Weighted clusters for the spin-1/2 Heisenberg model on the Kekulé honeycomb lattice, J = (−1, 1)

Spins 1/2 sit on the infinite Kekulé honeycomb lattice. Its 2D cell has six sites (A1 to A6), and A6(0,−1) is A6 shifted by (0,−1) cells. Each cell's nine bonds form two symmetry classes:
class 1, J₁ = −1: A1–A2, A1–A4, A2–A3, A3–A6, A4–A5, A5–A6 (making hexagons)
class 2, J₂ = 1: A1–A6(0,−1), A2–A5(1,−1), A3–A4(1,0) (making dimers)
H = Σ J Sᵢ·Sⱼ counts each bond once, with ħ = 1. Bound the ground-state energy per site, e.

Bounds are rounded outwards (lower ones down, upper ones up). Unless stated otherwise, gaps and percentages come from the printed numbers.

Let c₁, c₂ be the means of ⟨S·S⟩ over each class. Then e = −c₁ + 0.5 c₂. Adding angular momenta shows −c₁ ≥ −1/4 on a bond and c₂ ≥ −3/4 on a bond. Multiplying by 1 and 0.5 and summing gives e ≥ −0.6250.

Any state bounds e from above. These repeat a unit along the given cell vectors, perhaps with commuting or disjoint gates on top, so that interval arithmetic can evaluate them on the infinite lattice.
optimized unit | repeated by | e ≤
18 unentangled spins | (1,1) (1,−2) | −0.3307
18 spins with 27 commuting gates exp(−iθSᶻSᶻ), one a bond, in local axes | (1,1) (1,−2) | −0.3882
one 14-site and one 10-site cluster | (2,−2) (1,1) | −0.4145
one 14-site and one 10-site cluster joined by four 4-site and two 3-site gates | (2,−2) (1,1) | −0.4267

For Anderson's cluster bound, spread one cell's total couplings, −6 for c₁ and 3 for c₂, over the matching terms in a cluster, to make an operator W. Averaged over its symmetry copies, ⟨W⟩ = 6e in the ground state, so e ≥ λ/6 for its lowest eigenvalue λ. The weights can be tuned, and other terms added with weights that cancel over equivalent places, since neither changes that average. These are six of 44 clusters tried with tuned weights, each the best trade-off of bound and simplicity in its size range, except V, picked as a weaker contrast:
I, A1 with its three neighbours: A1, A6(0,−1), A2, A4
II, a class-1 bond with its four neighbours and two further sites: A1, A2, A3, A4, A6(0,−1), A5(1,−1), A3(0,−1), A4(1,−1)
III, a class-2 bond with its four neighbours and five further sites: A1, A6(0,−1), A4, A2, A5(0,−1), A3(0,−1), A2(−1,0), A3(−1,0), A5(1,−1), A4(1,−1), A3
IV, A1 with its three neighbours and eight further sites: A1, A6(0,−1), A2, A4, A3(−1,0), A5(1,−1), A3(0,−1), A5(0,−1), A2(−1,0), A4(1,−1), A6(−1,0), A6(1,−1)
V, a class-1 hexagon with its six neighbours: A1, A2, A3, A6, A5, A4, A1(0,1), A3(−1,0), A4(1,0), A6(0,−1), A2(−1,1), A5(1,−1)
VI, a class-2 bond with its four neighbours and eight further sites: A1, A6(0,−1), A2, A4, A3(0,−1), A5(0,−1), A2(−1,0), A3(−1,0), A4(1,−1), A5(1,−1), A3, A5, A2(0,−1), A4(0,−1)

The table has certified lower bounds on e, with the number of free weights in brackets. The gap is from a row's best bound to the best trial state's energy, relative to that energy's magnitude, 0.4267.
cluster | sites | bonds by class | equal weights | tuned weights | added pair terms | added four-site terms | gap | seconds
I | 4 | 2+1 | −0.5154 | none free | none free | none free | 21% | <0.1
II | 8 | 5+3 | −0.4794 | −0.4669 (3) | −0.4621 (7) | −0.4595 (23) | 7.7% | 0.3
III | 11 | 7+5 | −0.4711 | −0.4565 (10) | −0.4499 (41) | not run | 5.4% | 10
IV | 12 | 8+5 | −0.4697 | −0.4552 (5) | −0.4527 (21) | not run | 6.1% | 1
V | 12 | 6+6 | −0.4918 | none free | none free | none free | 15% | 0.1
VI | 14 | 10+5 | −0.4668 | −0.4547 (3) | −0.4477 (12) | not run | 4.9% | 3
On VI, tuned weights close 30% of the gap from −0.4668 and added pair terms 17%. The 11 sites of III beat the 12 of V by 0.0419.

Number the sites of IV from 1 to 12. Each row's terms share its weight evenly.
for | terms | equal weight | mean in a ground state of that W | tuned weight
c₁ | 1–3, 1–4 | −1.5 | 0.149 | −2.5
c₁ | 2–7, 2–8 | −1.5 | 0.138 | −2.1
c₁ | 5–9, 6–10 | −1.5 | 0.139 | −1
c₁ | 5–11, 6–12 | −1.5 | 0.207 | −0.4
c₂ | 1–2 | 0.6 | −0.597 | 1.8
c₂ | 3–6, 4–5 | 1.2 | −0.591 | 0.8
c₂ | 7–10, 8–9 | 1.2 | −0.667 | 0.4
Equal weights let c₁ be 0.138 on 2–7 but 0.207 on the equivalent 5–11. Tuning gives these two terms the weights −1.1 and −0.20, and both means become 0.147 in a mixture of the tuned W's lowest states. For total Sᶻ = 0, 1, 2, 3, 4, W's lowest levels are −2.7316, −2.7316, −2.6746, −2.5930, −2.2621, and no other sector goes below the least of them. With these rounded weights, interval Cholesky factorization proves W ≥ −2.7317, so e ≥ −0.4553. The table's −0.4552 comes from a separate certificate, with the weights tuned to seven decimals.

That optimum still tells apart operators that the lattice makes equivalent. Added terms equalize the sets (a), (b) and (c) in turn, each the best of up to four tried, using ten of the 16 further free weights.
set | added terms | mean just before its turn | weight
(a) | S·S on 1–9, 1–10 | 0.079 | 0.38
(a) | S·S on 2–5, 2–6 | 0.078 | 0.2
(a) | S·S on 3–7, 4–8 | 0.044 | −0.58
(b) | S·S on 1–5, 1–6 | −0.143 | 0.06
(b) | S·S on 1–7, 1–8 | −0.136 | 1.03
(b) | S·S on 2–3, 2–4 | −0.139 | −0.44
(b) | S·S on 2–9, 2–10 | −0.146 | −0.18
(b) | S·S on 3–10, 4–9 | −0.147 | −0.23
(b) | S·S on 3–12, 4–11 | −0.156 | −0.37
(b) | S·S on 5–8, 6–7 | −0.143 | 0.13
(c) | S·S on 2–11, 2–12 | −0.018 | −0.06
(c) | S·S on 3–9, 4–10 | −0.003 | −0.04
(c) | S·S on 5–7, 6–8 | 0.004 | 0.1
The seven earlier weights are now −3.58, −1.51, −0.18, −0.73, 2.13, 0.64, 0.23. With this rounding, W ≥ −2.7166, so e ≥ −0.4528, a gain of 0.0025. With unrounded weights, the three steps bring 65%, 29% and 6% of the gain. The table's −0.4527 comes from a separate certificate, with all 21 free weights tuned to seven decimals.

The best lower bound is the table's entry for VI with added pair terms, whose certificate isn't printed. So −0.4477 ≤ e ≤ −0.4267, which is 0.0960 to 0.1170 below the unentangled state's −0.3307. Diagonalizing 18 sites with periods (1,1) (1,−2) gives an uncertified −0.4456.
uncertified mean | optimum of cluster VI | best trial state | difference × coefficient in e
c₁ | 0.1313 | 0.0889 | 0.0424
c₂ | −0.6326 | −0.6757 | −0.0216
The last column adds up to 0.0208, which differs from cluster VI's gap of 0.0210 owing to rounding.

Retuning cluster IV, without added terms, at other values of J₂ gives these bounds, beside its uncertified means:
J₂ | e ≥ | c₁ | c₂
0.25 | −0.2780 | 0.24 | −0.28
0.5 | −0.3215 | 0.22 | −0.42
0.75 | −0.3824 | 0.18 | −0.54
1.25 | −0.5351 | 0.12 | −0.66
1.5 | −0.6190 | 0.11 | −0.68
2 | −0.7935 | 0.08 | −0.71
Used as a trial state at another J₂, the original ground state has energy e + (0.5 c₂)(J₂ − 1), which can't be below that row's bound. Since e ≤ −0.4267, J₂ = 2 gives c₂ ≥ (−0.7935 + 0.4267)/0.5 ≥ −0.734 and J₂ = 0.5 gives c₂ ≤ (−0.3215 + 0.4267)/(−0.25) ≤ −0.420.